Partition function of an Ising spin glass on an antiprism over a 5-gon

Spins σ = ±1 on sites a to j have H = −ΣJσσ′ over 20 bonds.
J = 1: ai, aj, bd, cd, ef, fg, fh, hi, hj
J = −1: ac, bc, bj, ce, de, df, eg, gh, ij
J = −3: ab, gi
Bound ln Z at kT = 2.

Bounds are rounded outwards (lower ones down, upper ones up), and the gaps between them come from the printed numbers.

As a trial state, keep only the tree ab, aj, bd, ce, de, df, eg, gh, gi. Correlations multiply along it, with t₁ = tanh(1/2) = 0.46212 and t₃ = tanh(3/2) = 0.90515, so the other bonds' J⟨σσ⟩ are: ac via bde, t₁³t₃; ai via bdeg, t₁³t₃²; bc via de, −t₁³; bj via a, t₁t₃; cd via e, t₁²; ef via d, t₁²; fg via de, −t₁³; fh via deg, t₁⁴; hi via g, t₁t₃; hj via gedba, t₁⁵t₃; ij via gedba, −t₁⁴t₃². Gibbs–Bogoliubov adds (2t₁² + 2t₁t₃ − 2t₁³ + t₁⁴ + t₁³t₃ + t₁³t₃² + t₁⁵t₃ − t₁⁴t₃²)/T to 10 ln 2 + 2 ln cosh(3/2) + 7 ln cosh(1/2), so ln Z ≥ 10.115. Retuning the tree's correlations gives 10.511, with de moving most, to −0.87.

If a random tree contains each bond with probability ρ, then H is the mean of tree models with couplings J/ρ, and convexity bounds ln Z from above. With the three trees
ab, ai, bc, cd, de, fg, gi, hi, hj
ab, aj, bc, cd, ce, ef, fh, gi, ij
ab, ac, bd, bj, df, eg, gh, gi, hj
equally likely, ln Z ≤ 10 ln 2 + 7 ln cosh(3/2) + 2 ln cosh(3/4) ≤ 13.437. Weighting all spanning trees by Π|J| makes ρ = |J| times the effective resistance: it runs from about 0.37 on hi to about 0.73 on gi. The unrounded values give 13.399.

Any n sites can hold Σρ ≤ n − 1, and within that limit the best ρ evens out |J|/ρ. Taking the densest part each time, and then contracting it, gives ab, with Σ|J| = 3 for one tree bond; then gi, with Σ|J| = 3 for one tree bond; then the rest, with Σ|J| = 18 for seven tree bonds. So ln Z ≤ 10 ln 2 + 2 ln cosh(3/2) + 7 ln cosh(9/7) ≤ 13.306, whatever the signs.

Splitting Z by the relative signs of some spins merges them into one, which feels the sum of their fields. Each line bounds one branch's ln Z with its own best ρ, after any constant ΣJσσ′/T among the merged spins.
a = b: field −2c + d + i; −3/2 + 9 ln 2 + ln cosh(3/2) + 6 ln cosh(7/6) + ln cosh(1) ≤ 9.424
a = −b: field −d + i + 2j; 3/2 + 9 ln 2 + ln cosh(3/2) + 6 ln cosh(7/6) + ln cosh(1) ≤ 12.424
a = b = j: field −2c + d + h; −3/2 + 8 ln 2 + ln cosh(3/2) + 6 ln cosh(7/6) ≤ 8.2971
a = b = −j: field −2c + d − h + 2i; −3/2 + 8 ln 2 + ln cosh(3/2) + 6 ln cosh(4/3) ≤ 9.1448
a = −b = j: field −d + h; 5/2 + 8 ln 2 + ln cosh(3/2) + 6 ln cosh(1) ≤ 11.5034
a = −b = −j: field −d − h + 2i; 1/2 + 8 ln 2 + ln cosh(3/2) + 2 ln cosh(5/4) + 3 ln cosh(7/6) + ln cosh(1) ≤ 10.3042
a = b = j = f: field −2c + e + g + 2h; −3/2 + 7 ln 2 + ln cosh(3/2) + 4 ln cosh(5/4) + ln cosh(1) ≤ 7.185
a = b = j = −f: field −2c + 2d − e − g; −3/2 + 7 ln 2 + ln cosh(3/2) + 3 ln cosh(4/3) + 2 ln cosh(1) ≤ 7.198
a = b = −j = f: field −2c + e + g + 2i; −3/2 + 7 ln 2 + 2 ln cosh(3/2) + 2 ln cosh(5/4) + 2 ln cosh(1) ≤ 7.202
a = b = −j = −f: field −2c + 2d − e − g − 2h + 2i; −3/2 + 7 ln 2 + 3 ln cosh(5/3) + 3 ln cosh(3/2) ≤ 8.945
a = −b = j = f: field −2d + e + g + 2h; 5/2 + 7 ln 2 + ln cosh(3/2) + 4 ln cosh(5/4) + ln cosh(1) ≤ 11.185
a = −b = j = −f: field −e − g; 5/2 + 7 ln 2 + ln cosh(3/2) + ln cosh(1) + 4 ln cosh(3/4) ≤ 9.675
a = −b = −j = f: field −2d + e + g + 2i; 1/2 + 7 ln 2 + 2 ln cosh(3/2) + 2 ln cosh(5/4) + 2 ln cosh(1) ≤ 9.202
a = −b = −j = −f: field −e − g − 2h + 2i; 1/2 + 7 ln 2 + 3 ln cosh(5/3) + ln cosh(1) + 2 ln cosh(3/4) ≤ 9.329
The table sums Z over these branches and those of further splits, giving each its own retuned tree for the lower bound. The spins are picked greedily for the upper bound, in an untimed search. Gaps are relative to ln Z − 10 ln 2, which by enumeration is 3.835.
spins merged | ln Z ≥ | ln Z ≤ | gap | time
ab | 10.531 | 12.473 | 51% | 0.1 s
abj | 10.602 | 11.866 | 33% | 0.2 s
abjf | 10.656 | 11.702 | 27% | 0.3 s
abjfg | 10.715 | 10.975 | 6.8% | 0.4 s
abjfgh | 10.723 | 10.861 | 3.6% | 0.6 s
abjfghd | 10.737 | 10.818 | 2.1% | 1 s

Of ten rings of 3 bonds, abc, aij, bcd, efg, fgh and hij are frustrated; of ten rings of 4 bonds, abji, acbj, bced, degf, fgih and ghji are frustrated. Enumeration gives the levels −18 (×2), −14 (×14), −10 (×78), −6 (×172), … and ln Z = 10.766. Bethe's choice ρ = 1 gives 10.804. At other temperatures, without branching, ln Z is bounded as follows.
T | tree ≥ | exact | reweighted ≤
8 | 7.14 | 7.21 | 7.43
4 | 7.81 | 8.00 | 8.81
1 | 18.78 | 18.83 | 24.74
1/2 | 36.69 | 36.70 | 48.70